Bounds on the spin states of a linear bridge between two e_g³ ions

The cluster has five orbitals and eight electrons, with model parameters in eV:
- ion A: orbitals z² and x²−y² at ε = −1.5, with z² raised by 0.3; U = 3, J = 0.5
- ligand L: orbital z at ε = 0; no interaction
- ion B: orbitals z² and x²−y² at ε = −1.5; U = 3, J = 0.5
Each atom has Σ εᵢnᵢ + U Σ nᵢ↑nᵢ↓, plus Kanamori's (U − 5J/2)nᵢnⱼ − 2J Sᵢ·Sⱼ + J(c†ᵢ↑c†ᵢ↓cⱼ↓cⱼ↑ + h.c.) for each pair of its orbitals. The hopping −t Σσ (c†ᵢσ cⱼσ + h.c.) has t = 1.2 for A(z²)–L(z) and B(z²)–L(z).

E(S) is this finite model's lowest energy with total spin S, measured from 4.3 eV, the rounded minimum without hopping. Which spin is lowest, and how much of the Hilbert space does a proof need?

Bounds are rounded outwards (lower ones down, upper ones up, after a tiny safety margin that can shift even round values). Unless stated otherwise, differences and percentages come from the printed numbers, and those marked ≤ are rounded up.

Write n(s) for an atom with n electrons and spin s. The atomic multiplets used below are
- A: 2(0) at −0.283 and 0.883; 3(1/2) at 2.3; 4(0) at 7.6
- L: 0 for any filling
- B: 2(0) at −0.5 and 0.5; 3(1/2) at 2; 4(0) at 7

Sort the states of spin S into classes by the multiplet on each atom. If a state's parts have lengths xₖ, then ⟨H⟩ ≥ Σ fₖxₖ² − 2Σ τₖₗxₖxₗ, where fₖ is class k's atomic energy and τₖₗ, for l < k, is the norm of the hopping between two classes. So this comparison matrix's lowest eigenvalue bounds E(S) from below. H also conserves the parity of the electron count in each of {A(z²), L(z), B(z²)}, A(x²−y²) and B(x²−y²), so each parity sector can have its own matrix, and E(S) is at least the least of their bounds. Numerically a lowest state lies in (even, even, even) for S = 0 and 1. There the matrix has eight classes for S = 0 and three classes for S = 1.

class | A L B | f | τ to earlier rows, S = 0 | τ to earlier rows, S = 1 | x² at the bound, S = 0 | true weight
1 | 3(1/2) 2(0) 3(1/2) | 0 | – | – | 0.842 | 0.842
2 | 2(0) 2(0) 4(0) | 2.417 | – | no such state | 0.015 | 0.015
3 | 4(0) 2(0) 2(0) | 2.8 | – | no such state | 0.007 | 0.007
4 | 2(0) 2(0) 4(0) | 3.583 | – | no such state | 0.003 | 0.003
5 | 4(0) 2(0) 2(0) | 3.8 | – | no such state | 0.004 | 0.004
6 | 3(1/2) 1(1/2) 4(0) | 5 | 1.20 to 1, 1.48 to 2, 0.836 to 4 | 1.20 to 1 | 0.067 | 0.067
7 | 4(0) 1(1/2) 3(1/2) | 5.3 | 1.20 to 1, 1.20 to 3, 1.20 to 5 | 1.20 to 1 | 0.056 | 0.056
8 | 4(0) 0(0) 4(0) | 10.3 | 1.70 to 6, 1.70 to 7 | no such state | 0.006 | 0.006

With their entries unrounded, the matrices' lowest eigenvalues are at least −0.6470 and −0.5093. Next, keep all states below a cut in f. Alone they give an upper bound. Keeping their coupling to the rest, whose own block is replaced by floors from its comparison matrix, gives a lower bound. For S = 0 the cuts keep 4, 8 and 14 of 15 states. The last row is a verified diagonalization, and the others took 0.07 s in all.

method | E(0) | E(1)
classes by charge alone | ≥ −0.657 | ≥ −0.570
classes by multiplet | ≥ −0.647 | ≥ −0.537
classes by multiplet and parity | ≥ −0.647 | ≥ −0.510
cut at 1 eV | [−0.647, 0.001] | [−0.510, 0.001]
cut at 3 eV | [−0.647, 0.001] | [−0.510, 0.001]
cut at 6 eV | [−0.647, −0.587] | [−0.510, −0.509]
all states | [−0.6470, −0.6469] | [−0.5093, −0.5092]

For S = 0 the multiplet bound in the sector shown is tight to 10⁻⁶ eV before rounding. The ground state is a singlet, and the triplet is 137.6 to 137.8 meV higher. Given its upper bound, the rows down to classes by charge alone already exclude the other spin shown.

With every hopping scaled, the bound by multiplet and parity and a numerical eigenvector give these brackets.

factor | E(0) | E(1) | width/|E(0)|
0.25 | [−0.03541, −0.03540] | [−0.03475, −0.03474] | ≤0.03%
0.5 | [−0.14646, −0.14645] | [−0.13632, −0.13631] | ≤0.01%
1.5 | [−1.55799, −1.55798] | [−1.04639, −1.04638] | ≤0.01%
2 | [−2.77974, −2.77973] | [−1.68601, −1.68600] | ≤0.01%